The magnetization curve of the spin-1 Ising–Heisenberg J₁–J₂ chain with single-ion anisotropy

Each site n ∈ ℤ has a spin Sₙ of length 1 (ħ = 1), and

H = H₀ − h Sᶻ_total, with H₀ = Σₙ [Sₙ·Sₙ₊₁ + SᶻₙSᶻₙ₊₂ + 0.5 (Sᶻₙ)²].

Bound M, the ground state's Sᶻ per site, for h ≥ 0.

Bounds on energies, M and h are rounded outwards (lower ones down, upper ones up). Widths come from the printed bounds.

Let e(h) be the ground-state energy per site. At h = 3.6, the translates of

K = 0.25 S₁·S₂ + 0.5 S₂·S₃ + 0.25 S₃·S₄ + 0.5 Sᶻ₁Sᶻ₃ + 0.5 Sᶻ₂Sᶻ₄ + 0.05 (Sᶻ₁)² + 0.2 (Sᶻ₂)² + 0.2 (Sᶻ₃)² + 0.05 (Sᶻ₄)² − 0.55 Sᶻ₁ − 1.25 Sᶻ₂ − 1.25 Sᶻ₃ − 0.55 Sᶻ₄

add up to H. The lowest sectors of K begin at −2.031 for total Sᶻ = 0 (19 states), −2.041 for 1 (16), −2.109 for 2 (10) and −1.911 for 3 (4). So e(3.6) ≥ −2.109.

Below, L ≤ e comes in the same way from clusters of up to seven spins, with optimized weights. These are separate certificates, which are not printed, and L(3.6) = −2.012 improves on the bound from K. A matrix-product state with ⟨H₀⟩ ≤ ε and magnetization m (both rounded safely) gives e ≤ U = ε − hm, rounded up. Reversing all spins shows that M ≥ 0 for h > 0. A ground state at h is a trial state at h′, so (h′ − h)M ≤ U(h) − L(h′), and the best h′ on each side gives the last column. A cluster certificate proves M = 1 for h > 6.501.

h | ε | m | U | L | proved M
0 | −1.1125 | 0 | −1.1125 | −1.149 | within ±0.096
0.6 | −1.0871 | 0.0798 | −1.1349 | −1.17 | 0 to 0.19
1.2 | −1.0136 | 0.1615 | −1.2074 | −1.244 | 0.06 to 0.26
1.8 | −0.8921 | 0.2426 | −1.3287 | −1.363 | 0.14 to 0.34
2.4 | −0.7229 | 0.3231 | −1.4983 | −1.532 | 0.22 to 0.42
3 | −0.5053 | 0.4038 | −1.7167 | −1.75 | 0.30 to 0.50
3.6 | −0.2354 | 0.4855 | −1.9832 | −2.012 | 0.38 to 0.58
4.2 | 0.1018 | 0.5719 | −2.3001 | −2.328 | 0.48 to 0.66
4.8 | 0.5116 | 0.6629 | −2.6703 | −2.692 | 0.57 to 0.75
5.4 | 0.9235 | 0.7439 | −3.0935 | −3.115 | 0.66 to 0.81
6 | 1.3652 | 0.8212 | −3.562 | −3.575 | 0.74 to 0.90
6.6 | 2.5 | 1 | −4.1 | −4.1 | 1

The trial magnetization rises at every step of this grid until it saturates.

At h = 3, the rows 2.4 and 3.6 give (−1.532 + 1.7167)/0.6 ≤ M ≤ (−1.7167 + 2.012)/0.6. That interval depends on the cluster as follows. The row S₁…S₄ beats the −2.109 of K on the same cluster, because K has simple weights in place of the optimal ones.

cluster | L(2.4) | L(3.6) | M(3) | width, as a part of saturation | time
S₁S₂S₃ | −1.821 | −2.221 | 0 to 0.85 | 85% | 0.05 s
S₁…S₄ | −1.61 | −2.102 | 0.17 to 0.65 | 48% | 0.1 s
S₁…S₅ | −1.557 | −2.037 | 0.26 to 0.54 | 28% | 0.4 s
S₁…S₆ | −1.549 | −2.024 | 0.27 to 0.52 | 25% | 2 s
up to 7 spins | −1.532 | −2.012 | 0.30 to 0.50 | 20% | 5 s

The rounded table can't prove an exactly flat plateau, but it limits how wide one can be. A state of magnetization M has ⟨H₀⟩ ≥ L + hM for every row of the first table. To be a ground state it must lie at or below every trial energy, which is possible only between the fields listed here for chosen values of M.

M | ⟨H₀⟩ ≥ | lowest h | highest h
0 | −1.149 | 0 | (−1.0871 + 1.149)/0.0798 ≤ 0.78
1/2 | −0.212 | (−0.212 + 0.5053)/(0.5 − 0.4038) ≥ 3.04 | (0.1018 + 0.212)/(0.5719 − 0.5) ≤ 4.37